Two-electron density-matrix bounds for triplet phenylcarbene (C₇H₆), (8e, 8o)

The model geometry, chosen for the triplet, is planar Cs, with these bond lengths in Å: C1–C2 1.35; C2–C3 1.43; C2–C7 1.44; C3–C4 1.37; C4–C5 1.39; C5–C6 1.39; C6–C7 1.37; C1–H1 1.07; C3–H2 1.08; C4–H3 1.08; C5–H4 1.08; C6–H5 1.08; C7–H6 1.08. Angles: C7–C2–C3 117°, C1–C2–C3 122°, C4–C3–C2 121°, C6–C7–C2 121°, H2–C3–C2 118°, H6–C7–C2 118°, H1–C1–C2 136°, H3–C4–C3 120°, H5–C6–C7 119°, H4–C5–C4 120°. Dihedral: H1–C1–C2–C3 180°. H is the Coulomb Hamiltonian of 8 electrons in the 8 natural orbitals of a ³A″ CASSCF/6-31G solution, with 20 inner orbitals (18 a′, 2 a″) kept full. This finite model is defined by its integrals in double precision, and its lower bounds say nothing about the continuum.

Orbitals (Cs labels; main atomic weights):
1 (a′): σ(C5–C6, C6–C7); C5 2p 31%, C6 2s 26%, C6 2p 20%
2 (a′): σ(C5–C6, C6–C7); C6 2p 47%, C7 2p 29%
3 (a″): π(C5–C6, C6–C7); C6 2p 50%, C7 2p 29%
4 (a″): nonbonding π; C1 2p 76%, C3 2p 8%
5 (a′): on C1; C1 2p 80%, C1 2s 15%
6 (a″): π*(C5–C6, C6–C7); C6 2p 48%, C7 2p 28%
7 (a′): σ*(C6–C7); C7 2p 27%, C6 2p 26%, C6 2s 22%
8 (a′): σ*(C5–C6); C6 2p 30%, C5 2p 28%, C5 2s 21%

The determinant Φ with occupations |22211000⟩ and unpaired spins up lies at −268.3750 hartree. E is H's lowest triplet eigenvalue, in millihartree (mEh) from there, and −E will be called the correlation energy. How closely does each positivity condition bound E, and what does it forbid?

Energy bounds are rounded outwards (lower ones down, upper ones up). The gaps and percentages that follow come from the printed numbers, and are rounded down where marked ≥.

⟨H⟩ is linear in the one- and two-electron density matrices (the moments), so its minimum under conditions that every state obeys is a lower bound, here certified in interval arithmetic. The minimizing moments are called the optimum. With annihilators a, occupations n = a†a and their total N, ⟨B†B⟩ ≥ 0 for any linear combination B of monomials aa (D), a†a† (Q) or a†a (G). For aaa (T1) or a†aa (T2), the three-electron terms cancel in ⟨B†B + BB†⟩ ≥ 0. With S_z = S = 1, the sum rules are ⟨X(N↑ − 5)⟩ = ⟨X(N↓ − 3)⟩ = ⟨XS₊⟩ = 0 for X = 1 or a†a. They fix 10 ↑↑, 15 ↑↓ and 3 ↓↓ electron pairs, and 3, 15 and 10 hole pairs. The 1,524 distinct moments fill blocks of these sizes.
operators | A′ | A″
D, Q, ΔS_z = 0 | 34 | 30
D, Q, ΔS_z = ±1 | 13 | 15
G, ΔS_z = 0 | 68 | 60
G, ΔS_z = ±1 | 34 | 30
T1, ΔS_z = ±1/2 | 110 | 114
T1, ΔS_z = ±3/2 | 25 | 31
T2, ΔS_z = ±1/2 | 370 | 366
T2, ΔS_z = ±3/2 | 110 | 114

H couples Φ by V = 109 mEh to a function with occupations |22011200⟩ that lies Δ = 854 above it, so those two alone reach about Δ/2 − √(V² + Δ²/4) = −14. Full CI (1,192 ³A″ functions) gives a state Ψ with the leading weights |22211000⟩ 0.965, |22011200⟩ 0.011, |21111110⟩ 0.0048, |12111101⟩ 0.0027, |20211020⟩ 0.0024, |22111100⟩ 0.0022 and occupations 1.986, 1.983, 1.963, 1.000, 1.000, 0.037, 0.016, 0.014. Ψ proves E ≤ −60.1242 and is numerically exact, so a lower bound's gap to that is its own slack. Among cheaper upper bounds, CISD (178 functions) gives −58.35, CISDT (594 functions) gives −58.69 and CISDTQ (1,010 functions) gives −60.1046, with excitations counted by orbital occupations.

In the ladder, Pauli caps each spin orbital at one electron. An eigenvalue is the least value of a condition's mean square over B with coefficients of norm 1, and the last column has those below −10⁻⁵ of the next two conditions, at each optimum.
conditions | E ≥ | gap | gap over −E | seconds | eigenvalues
D | −3796 | 3735.8758 | 6214% | 2.1 | Q −3.0, G −13
D+Pauli | −2854 | 2793.8758 | 4647% | 2.0 | Q −1.0, G −4.4
DQ | −368 | 307.8758 | 512% | 2.1 | G −1.2, T1 −0.38
DG | −66.39 | 6.2658 | 10% | 3.8 | Q −0.016, T1 −0.016
DQG | −64.19 | 4.0658 | 6.8% | 4.4 | T1 −0.0036, T2 −0.0045
DQG+T1 | −61.238 | 1.1138 | 1.9% | 7.1 | T2 −0.00069
DQG+T2 | −60.2815 | 0.1573 | 0.26% | 46 | –
DQG+T1+T2 | −60.2809 | 0.1567 | 0.26% | 43 | –

D alone lets orbital 5 [on C1] hold 3.98 electrons, and Pauli closes 25% of the D gap.

The D+Pauli optimum violates Q, for example on orbitals 4 [nonbonding π] and 5 [on C1]. For B = a†₄↑a†₅↑, B†B = (1−n₄↑)(1−n₅↑) = 1 − n₄↑ − n₅↑ + n₄↑n₅↑ has the rounded mean 0.000 in Ψ, but −0.990 in that optimum. In all, Q closes 89% of the D+Pauli gap. Imposing this inequality alone gives E ≥ −2460, or 16% of the gain from Q. All of Q on these 2 orbitals gives E ≥ −2338, or 21% of that gain.

The DQ optimum violates G, for example on orbitals 1 [σ(C5–C6, C6–C7)], 5 [on C1] and 8 [σ*(C5–C6)]. Take B₁ = a†₅↑a₁↓ and B₂ = a†₅↑a₈↓.
rounded mean of | Ψ | DQ
B₁†B₁ = n₁↓(1−n₅↑) = n₁↓ − n₁↓n₅↑ | 0.000 | 0.173
B₂†B₂ = (1−n₅↑)n₈↓ = n₈↓ − n₅↑n₈↓ | 0.000 | −0.062
B₁†B₂ = (1 − n₅↑)a†₁↓a₈↓ | 0.000 | 0.235
The last column's −0.062 for B₂ is already impossible, and the cross term makes it worse. For B = B₁ − B₂, ⟨B†B⟩ = 0.173 − 0.062 − 2×0.235 = −0.359, against 0.000 in Ψ. In all, G closes 99% of the DQ gap. Imposing this 2×2 block alone gives E ≥ −366, or 0.7% of the gain from G. All of G on these 3 orbitals gives E ≥ −361, or 2.3% of that gain.

The DG optimum violates Q, for example on orbitals 1 [σ(C5–C6, C6–C7)], 3 [π(C5–C6, C6–C7)] and 6 [π*(C5–C6, C6–C7)]. Take B₁ = a†₆↑a†₆↓, B₂ = a†₃↑a†₃↓ and B₃ = a†₁↑a†₁↓.
rounded mean of | Ψ | DG
B₁†B₁ = (1−n₆↑)(1−n₆↓) = 1 − n₆↑ − n₆↓ + n₆↑n₆↓ | 0.9749 | 0.9736
B₂†B₂ = (1−n₃↑)(1−n₃↓) = 1 − n₃↑ − n₃↓ + n₃↑n₃↓ | 0.0116 | 0.0122
B₃†B₃ = (1−n₁↑)(1−n₁↓) = 1 − n₁↑ − n₁↓ + n₁↑n₁↓ | 0.0030 | 0.0019
B₁†B₂ = a₆↓a₆↑a†₃↑a†₃↓ = a†₃↑a†₃↓a₆↓a₆↑ | −0.1046 | −0.1146
B₁†B₃ = a₆↓a₆↑a†₁↑a†₁↓ = a†₁↑a†₁↓a₆↓a₆↑ | −0.0140 | −0.0381
B₂†B₃ = a₃↓a₃↑a†₁↑a†₁↓ = a†₁↑a†₁↓a₃↓a₃↑ | 0.0021 | −0.0003
For B = B₁ + 5B₂ + 4B₃, the last column gives ⟨B†B⟩ = 0.9736 + 25×0.0122 + 16×0.0019 − 10×0.1146 − 8×0.0381 − 40×0.0003 = −0.1538, against 0.2389 in Ψ. In all, Q closes 35% of the DG gap. Imposing this 3×3 block alone gives E ≥ −66.19, or 9.1% of the gain from Q. All of Q on these 3 orbitals gives E ≥ −66.19, or 9.1% of that gain.

The DQG optimum violates T1, for example on orbitals 2 [σ(C5–C6, C6–C7)], 7 [σ*(C6–C7)] and 8 [σ*(C5–C6)]. For B = a₈↓a₇↓a₂↓ (braces are anticommutators), {B†, B} = n₂↓n₇↓n₈↓ + (1−n₂↓)(1−n₇↓)(1−n₈↓) = 1 − n₂↓ − n₇↓ − n₈↓ + n₂↓n₇↓ + n₂↓n₈↓ + n₇↓n₈↓ has the mean 0.0003 in Ψ, but −0.0009 in that optimum. In all, T1 closes 73% of the DQG gap. Imposing this inequality alone gives E ≥ −64.17, or 0.7% of the gain from T1. All of T1 on these 3 orbitals gives E ≥ −64.11, or 2.7% of that gain.

The DQG optimum violates T2, for example on orbitals 1, 2 [σ(C5–C6, C6–C7)], 7 [σ*(C6–C7)] and 8 [σ*(C5–C6)]. Take B₁ = a†₇↓a₈↑a₂↑, B₂ = a†₇↓a₈↑a₁↑ and B₃ = a†₈↓a₈↑a₂↑.
rounded mean of | Ψ | DQG
{B₁†, B₁} = n₂↑(1−n₇↓)n₈↑ + (1−n₂↑)n₇↓(1−n₈↑) = n₇↓ − n₂↑n₇↓ + n₂↑n₈↑ − n₇↓n₈↑ | 0.0076 | 0.0057
{B₂†, B₂} = n₁↑(1−n₇↓)n₈↑ + (1−n₁↑)n₇↓(1−n₈↑) | 0.0037 | 0.0035
{B₃†, B₃} = n₂↑n₈↑(1−n₈↓) + (1−n₂↑)(1−n₈↑)n₈↓ | 0.0019 | 0.0009
{B₁†, B₂} = [(1−n₇↓)n₈↑ − n₇↓(1−n₈↑)]a†₂↑a₁↑ = −(n₇↓ − n₈↑)a†₂↑a₁↑ | −0.0048 | −0.0045
{B₁†, B₃} = −[n₂↑n₈↑ − (1−n₂↑)(1−n₈↑)]a†₈↓a₇↓ = (1 − n₂↑ − n₈↑)a†₈↓a₇↓ | −0.0009 | −0.0015
{B₂†, B₃} = −[n₈↑ + (1−n₈↑)]a†₁↑a†₈↓a₇↓a₂↑ = −a†₁↑a†₈↓a₇↓a₂↑ | 0.0005 | −0.0006
For B = B₁ + B₂ + B₃, the last column gives ⟨B†B + BB†⟩ = 0.0057 + 0.0035 + 0.0009 − 2×0.0045 − 2×0.0015 − 2×0.0006 = −0.0031, against 0.0028 in Ψ. In all, T2 closes 96% of the DQG gap. Imposing this 3×3 block alone gives E ≥ −64.16, or 0.8% of the gain from T2. All of T2 on these 4 orbitals gives E ≥ −63.36, or 21% of that gain.

The DQG+T1 optimum violates T2, for example on orbitals 1, 2 [σ(C5–C6, C6–C7)], 6 [π*(C5–C6, C6–C7)], 7 [σ*(C6–C7)] and 8 [σ*(C5–C6)]. Take B₁ = a†₂↓a₆↑a₂↑, B₂ = a†₁↓a₆↑a₁↑, B₃ = a†₇↓a₇↑a₆↑ and B₄ = a†₈↓a₈↑a₆↑.
rounded mean of | Ψ | DQG+T1
{B₁†, B₁} = n₂↑(1−n₂↓)n₆↑ + (1−n₂↑)n₂↓(1−n₆↑) = n₂↓ − n₂↑n₂↓ + n₂↑n₆↑ − n₂↓n₆↑ | 0.00588 | 0.00610
{B₂†, B₂} = n₁↑(1−n₁↓)n₆↑ + (1−n₁↑)n₁↓(1−n₆↑) | 0.00462 | 0.00475
{B₃†, B₃} = n₆↑n₇↑(1−n₇↓) + (1−n₆↑)(1−n₇↑)n₇↓ | 0.00229 | 0.00216
{B₄†, B₄} = n₆↑n₈↑(1−n₈↓) + (1−n₆↑)(1−n₈↑)n₈↓ | 0.00161 | 0.00149
{B₁†, B₂} = [n₆↑ + (1−n₆↑)]a†₁↓a†₂↑a₂↓a₁↑ = a†₁↓a†₂↑a₂↓a₁↑ | −0.00138 | −0.00152
{B₁†, B₃} = −[n₆↑ + (1−n₆↑)]a†₂↑a†₇↓a₇↑a₂↓ = −a†₂↑a†₇↓a₇↑a₂↓ | 0.00240 | 0.00246
{B₁†, B₄} = −[n₆↑ + (1−n₆↑)]a†₂↑a†₈↓a₈↑a₂↓ = −a†₂↑a†₈↓a₈↑a₂↓ | 0.00081 | 0.00070
{B₂†, B₃} = −[n₆↑ + (1−n₆↑)]a†₁↑a†₇↓a₇↑a₁↓ = −a†₁↑a†₇↓a₇↑a₁↓ | 0.00057 | 0.00047
{B₂†, B₄} = −[n₆↑ + (1−n₆↑)]a†₁↑a†₈↓a₈↑a₁↓ = −a†₁↑a†₈↓a₈↑a₁↓ | 0.00114 | 0.00117
{B₃†, B₄} = [n₆↑ + (1−n₆↑)]a†₇↑a†₈↓a₈↑a₇↓ = a†₇↑a†₈↓a₈↑a₇↓ | −0.00029 | −0.00049
For B = 2B₁ + 2B₂ − 3B₃ − 3B₄, the last column gives ⟨B†B + BB†⟩ = 4×0.00610 + 4×0.00475 + 9×0.00216 + 9×0.00149 − 8×0.00152 − 12×0.00246 − 12×0.00070 − 12×0.00047 − 12×0.00117 − 18×0.00049 = −0.00233, against 0.00180 in Ψ. In all, T2 closes 86% of the DQG+T1 gap. Imposing this 4×4 block alone gives E ≥ −61.226, or 1.3% of the gain from T2. All of T2 on these 5 orbitals gives E ≥ −61.220, or 1.9% of that gain.

The optima's moments, here and above, are uncertified. In this selection, n with no arrow counts both spins, and S is an orbital's spin.
rounded mean of | Ψ | DQG+T1+T2 | DQG+T1 | DQG | DQ
n₁ | 1.986 | 1.986 | 1.986 | 1.984 | 1.622
n₂ | 1.983 | 1.983 | 1.982 | 1.982 | 1.625
n₃ | 1.963 | 1.963 | 1.962 | 1.958 | 1.396
n₄, n₅ | 1.000 | 1.000 | 1.000 | 1.000 | 1.000
n₆ | 0.037 | 0.037 | 0.038 | 0.042 | 0.606
n₇ | 0.016 | 0.016 | 0.017 | 0.017 | 0.347
n₈ | 0.014 | 0.015 | 0.015 | 0.016 | 0.404
a†₆↑a†₆↓a₃↓a₃↑ | −0.105 | −0.105 | −0.106 | −0.108 | −0.199
a†₇↑a†₇↓a₂↓a₂↑ | −0.050 | −0.050 | −0.051 | −0.057 | −0.104
a†₈↑a†₈↓a₁↓a₁↑ | −0.044 | −0.045 | −0.044 | −0.050 | −0.070
S₄·S₅ | 0.249 | 0.249 | 0.249 | 0.249 | 0.060
S₃·S₆ | −0.006 | −0.006 | −0.006 | −0.005 | 0.133

So −60.2809 ≤ E ≤ −60.1242. CISD provably holds at least 58.35/64.19 ≥ 90.9% of the correlation energy by DQG, and 58.35/60.2809 ≥ 96.7% by DQG+T1+T2.